Ground state of 15 particles with the Riesz repulsion 1/r² in a 3D quartic trap

15 identical classical particles move in 3 dimensions, each with the energy U = ρ⁴/4 at distance ρ from the centre. Each of the 105 pairs adds v = 1/r², with r the straight-line distance. Enclose the lowest energy E₀ over all configurations.

Bounds are rounded outwards (lower ones down, upper ones up). Gaps come from the printed bounds, and shares of the gap are rounded so that they add up.

The tangent in r² at r = 2 gives v ≥ 0.5 − 0.0625r² (rounded outwards). As Σ_pairs r² ≤ 15 Σρ², each particle is left with U − 0.9375ρ² ≥ −0.87891, and E₀ ≥ 39.31.

The best of 600 numerical descents (point group D3), with its particles grouped by ρ, and with distances and energies from the unrounded positions:
particles | ρ | nearest r | ΣU | Σv within
15 | 1.43 to 1.45 | 1.21 to 1.35 | 16.222 | 32.445
The total, verified and rounded up, gives E₀ ≤ 48.67.

Let K(x, x′) = Σ_m K_m(ρ, ρ′) P_m(cos γ), with Legendre polynomials of the angle γ at the centre. If each K_m is a positive semidefinite form in a few functions of ρ, then Σ_ij K, with i = j included, is a sum of squares. Subtracting it and sharing the one-body terms among the pairs gives E₀ ≥ 105 min [v − 2K(x, x′) + W(x) + W(x′)] with W = [U − K(x, x)]/14. With functions adapted to the trial configuration above, a semidefinite program picks K at sampled positions, and the minimum is then bounded rigorously on small cells, and far out by the growth of U. Its dual, the relaxed optimum, is a pair distribution that no configuration need have. The table gives its (uncertified) particle count and mean ρ. Gaps are relative to 15a|v′(a)| = 18.0, with a = 1.29 the median nearest distance.
functions for m = 0, 1, … | relaxed optimum | lower bound | gap | seconds
2 1 1 | 15 at 1.38 | 43.53 | 29% | 4.6
3 2 1 1 1 | 15 at 1.41 | 47.91 | 4.2% | 4.7
4 3 2 2 1 1 | 15 at 1.44 | 48.49 | 1.0% | 5.2
5 3 3 2 2 2 1 1 | 15 at 1.44 | 48.48 | 1.1% | 7.3
6 4 4 3 3 2 2 1 1 1 1 | 15 at 1.44 | 48.52 | 0.83% | 7.3
Where the bound falls, the larger basis gained less than was lost in solving and verifying.

A harmonic costs nothing on a thin shell where its own sum vanishes. On the trial's largest row, the unrounded angles give Σ_ij P_m(cos γ) = 0, 0.04, 0.1, 0.43, 0.003, 22.17, 59.09, 6.16, 1.78, 5.63 for m = 1 to 10. Of the best kernel's gap of 0.15 (with shares from unrounded values), 31% is the trial's Σ_ij K, led by m = 4 (16%), m = 3 (7%) and m = 2 (5%). Passing from sampled positions to whole cells loses 4%, and the rest is pairs above the minimum.

In all, 48.52 ≤ E₀ ≤ 48.67, a gap of 0.83% against the tangent's 52%.